A particle in a convex octagon

The vertices are A(1, 0), B(3, 0), C(6, 1), D(7, 6), E(4, 7), F(1, 5), G(0, 3) and H(0, 1). Bound the lowest eigenvalue λ of the continuum −∇² with hard walls.

Bounds are rounded outwards (lower ones down, upper ones up), and mean energies are rounded up. Gaps and errors come from the printed bounds.

Each side has a linear function d that vanishes on it, and a point's distance from it is d/|∇d|.

side | function | length | value at (3, 3) | length/distance
AB | d₁ = y | 2 | 3 | 2/3
BC | d₂ = 3y + 3 − x | √10 | 9 | 10/9
CD | d₃ = y + 29 − 5x | √26 | 17 | 26/17
DE | d₄ = 25 − x − 3y | √10 | 13 | 10/13
EF | d₅ = 2x + 13 − 3y | √13 | 10 | 13/10
FG | d₆ = 2x + 3 − y | √5 | 6 | 5/6
GH | d₇ = x | 2 | 3 | 2/3
HA | d₈ = x + y − 1 | √2 | 5 | 2/5

The area is S = 36, the perimeter P = 22.679, and the last column adds up to Q = 7.2764. As 13d₂ + 3d₃ + 14d₅ = 308, the inradius is R ≤ 308/(13√10 + 3√26 + 14√13) ≤ 2.882. With j = 2.4048255… the first zero of J₀, the classical inequalities for convex regions give:

name | inequality | bound
Hersch | λ ≥ (π/2R)² | 0.2970
Makai | λ ≥ (πP/4S)² | 0.2448
Faber–Krahn | λ ≥ πj²/S | 0.5046
Pólya–Szegő | λ ≤ j²Q/2S | 0.5845
Pólya | λ ≤ (πP/2S)² | 0.9793

Next, |∇ψ|² = (∂yψ)² + (∂xψ)². The longest chords in these directions are (20/3)×(0, 1) (between E and (4, 1/3)) and (32/5)×(1, 0) (between G and (32/5, 3)). On a chord t×v, the squared derivative along v costs at least π²/t², so λ ≥ π²(9/400 + 25/1024) ≥ 0.4630.

Barta's bound is the infimum of −∇²φ/φ for a positive φ. With φ = d₁^0.7 d₂^0.3 d₃^0.9 d₄^0.8 d₅^0.3 d₆^0.7 d₇^0.3 d₈^0.4 that ratio is

0.21/d₁² + 2.1/d₂² + 2.34/d₃² + 1.6/d₄² + 2.73/d₅² + 1.05/d₆² + 0.21/d₇² + 0.48/d₈² − 1.26/(d₁d₂) − 1.26/(d₁d₃) + 3.36/(d₁d₄) + 1.26/(d₁d₅) + 0.98/(d₁d₆) − 0.56/(d₁d₈) − 4.32/(d₂d₃) + 3.84/(d₂d₄) + 1.98/(d₂d₅) + 2.1/(d₂d₆) + 0.18/(d₂d₇) − 0.48/(d₂d₈) − 2.88/(d₃d₄) + 7.02/(d₃d₅) + 13.86/(d₃d₆) + 2.7/(d₃d₇) + 2.88/(d₃d₈) − 3.36/(d₄d₅) − 1.12/(d₄d₆) + 0.48/(d₄d₇) + 2.56/(d₄d₈) − 2.94/(d₅d₆) − 0.36/(d₅d₇) + 0.24/(d₅d₈) − 0.84/(d₆d₇) − 0.56/(d₆d₈) − 0.24/(d₇d₈).

Exact Bernstein coefficients on 23 triangles show it to be at least 0.424. At (3.2, 3), where d = (3, 8.8, 16, 12.8, 10.4, 6.4, 3.2, 5.2), it is 0.4251. This bound is below Faber–Krahn's.

Crouzeix–Raviart elements prove λ₂ ≥ 1.15, so Temple's bound is mean − variance/(1.15 − mean). The trial states are d₁d₂d₃d₄d₅d₆d₇d₈ times a polynomial. The mean energy and variance below belong to the polynomial that is best for Temple, and Rayleigh's upper bound has its own.

degree | terms | mean | variance | Temple | Rayleigh | gap/Rayleigh | time
0 | 1 | 0.7690 | 0.297 | no bound | 0.7690 | – | 6 ms
1 | 3 | 0.66511 | 0.19023 | 0.2727 | 0.6386 | 57% | 7 ms
2 | 6 | 0.6549 | 0.16492 | 0.3217 | 0.5896 | 45% | 9 ms
4 | 15 | 0.6780 | 0.1295 | 0.4036 | 0.5586 | 28% | 20 ms
6 | 28 | 0.68276 | 0.10913 | 0.4491 | 0.5485 | 18% | 30 ms
8 | 45 | 0.6814 | 0.09886 | 0.4704 | 0.5450 | 14% | 40 ms

Lehmann–Goerisch with 1096 quintic finite-element functions gives 0.5425944 ≤ λ ≤ 0.5425951. Measured from the latter, Temple's error at degree 8 is about 30 times Rayleigh's. At B, with 161.6°, ψ grows as r^1.11, but these polynomials as r².